Anisotropic Rabi model with a Kerr term: which of two sectors lies lower

A doublet (σz = ±1, σ₊ = σ₋† = |↑⟩⟨↓|) couples to an untruncated oscillator a. In units of a's quantum,
H = a†a + 0.25σz + 0.02a†²a² + 0.4(aσ₊ + a†σ₋) + 0.2(a†σ₊ + aσ₋).
E₁ is the lowest energy among the states that H connects to |0,↓⟩ (no quanta), and E₂ the same for |0,↑⟩. Enclose E₂ − E₁.

Bounds are rounded outwards (lower ones down, upper ones up), and pivots are rounded down. Gaps come from the printed numbers.

First sector. aσ₊ annihilates |0,↓⟩, and a†σ₊ and a†σ₋ alternately generate |0,↓⟩, |1,↑⟩, |2,↓⟩, |3,↑⟩, |4,↓⟩, …. In this chain d(n) = ⟨n|H|n⟩ and β(n) = ⟨n−1|H|n⟩², counting sites from 0.
|2j,↓⟩: d(2j) = 2j − 0.25 + 0.02(2j)(2j−1) = 0.08j² + 1.96j − 0.25, β(2j) = 0.16(2j).
|2j+1,↑⟩: d(2j+1) = (2j+1) + 0.25 + 0.02(2j+1)(2j) = 0.08j² + 2.04j + 1.25, β(2j+1) = 0.04(2j+1).
Thus d = −0.25, 1.25, 1.79, 3.37, 3.99, 5.65, 6.35, 8.09, … and β = 0, 0.04, 0.32, 0.12, 0.64, 0.2, 0.96, 0.28, ….

Second sector. aσ₋ annihilates |0,↑⟩, and a†σ₋ and a†σ₊ alternately generate |0,↑⟩, |1,↓⟩, |2,↑⟩, |3,↓⟩, |4,↑⟩, ….
|2j,↑⟩: d(2j) = 2j + 0.25 + 0.02(2j)(2j−1) = 0.08j² + 1.96j + 0.25, β(2j) = 0.04(2j).
|2j+1,↓⟩: d(2j+1) = (2j+1) − 0.25 + 0.02(2j+1)(2j) = 0.08j² + 2.04j + 0.75, β(2j+1) = 0.16(2j+1).
Thus d = 0.25, 0.75, 2.29, 2.87, 4.49, 5.15, 6.85, 7.59, … and β = 0, 0.16, 0.08, 0.48, 0.16, 0.8, 0.24, 1.12, ….

In the first sector, ψ = (20, −3, 1) has Σψ² = 410 and Σdψ² = −100 + 11.25 + 1.79 = −86.96, and the links subtract 2(60√0.04 + 3√0.32) ≥ 27.39, so ⟨H⟩ ≤ (−86.96 − 27.39)/410 ≤ −0.278. For any weight q > 0, a link can lower the energy by at most qψ(n)² + (β/q)ψ(n−1)², by a completed square. So H ≥ diag R, with R(n) = d(n) − q(n) − β(n+1)/q(n+1) and q(0) = 0. In the second sector, q(2j) = 0.8(2j) and q(2j+1) = 0.8(2j+1) give
R(2j) = 0.08j² + 1.96j + 0.25 − 0.8(2j) − 0.2 = 0.08j² + 0.36j + 0.05,
R(2j+1) = 0.08j² + 2.04j + 0.75 − 0.8(2j+1) − 0.05 = 0.08j² + 0.44j − 0.1.
Beyond site 3, R(n) ≥ R(4) = 1.09 ≥ x = 0.018, so there the pivots of H − x, eliminated inwards by p(n) = d(n) − x − β(n+1)/p(n+1), are at least q(n). From q(4) = 3.2, rounding down:
p(3): 2.852 − 0.16/3.2 → 2.802
p(2): 2.272 − 0.48/2.802 → 2.1
p(1): 0.732 − 0.08/2.1 → 0.693
p(0): 0.232 − 0.16/0.693 → 0.001
All are positive, so E₂ ≥ 0.018 > −0.278 ≥ E₁.

Conversely, for E₂, ψ = (50, −29, 4, −1) has Σψ² = 3358 and Σdψ² = 625 + 630.75 + 36.64 + 2.87 = 1295.26, and the links subtract 2(1450√0.16 + 116√0.08 + 4√0.48) ≥ 1231.1, so ⟨H⟩ ≤ (1295.26 − 1231.1)/3358 ≤ 0.02. For E₁, q(2j) = 2j and q(2j+1) = 2j+1 give
R(2j) = 0.08j² + 1.96j − 0.25 − 2j − 0.04 = 0.08j² − 0.04j − 0.29,
R(2j+1) = 0.08j² + 2.04j + 1.25 − (2j+1) − 0.16 = 0.08j² + 0.04j + 0.09.
Beyond site 3, R(n) ≥ R(4) = −0.05 ≥ x = −0.281, and from q(4) = 4:
p(3): 3.651 − 0.64/4 → 3.491
p(2): 2.071 − 0.12/3.491 → 2.036
p(1): 1.531 − 0.32/2.036 → 1.373
p(0): 0.031 − 0.04/1.373 → 0.001
Hence 0.296 ≤ E₂ − E₁ ≤ 0.02 + 0.281 = 0.301.

With more digits, and the two gaps' sum relative to the splitting of about 0.298:
last site kept | E₁ | E₂ | both gaps/splitting | decided | time
1 | [−0.2793, −0.2762] | [0.016, 0.029] | 0.054 | yes | 5 ms
2 | [−0.279166, −0.279102] | [0.01893, 0.01978] | 0.0031 | yes | 6 ms
3 | [−0.2791569, −0.2791544] | [0.019064, 0.019078] | 5.5e-5 | yes | 8 ms
So 0.298218 ≤ E₂ − E₁ ≤ 0.298235 from the last row, against 0.5 without the coupling. The last row's upper states have ⟨a†a⟩ ≈ 0.0240 and ⟨σz⟩ ≈ −0.958, against ⟨a†a⟩ ≈ 0.259 and ⟨σz⟩ ≈ 0.502 (uncertified).

With the couplings scaled by λ:
λ | E₂ − E₁
0.25 | [0.482, 0.483]
0.5 | [0.435, 0.436]
0.75 | [0.371, 0.372]
1 | [0.298, 0.299]
1.25 | [0.221, 0.222]
1.5 | [0.146, 0.147]
2 | [0.00971, 0.00972]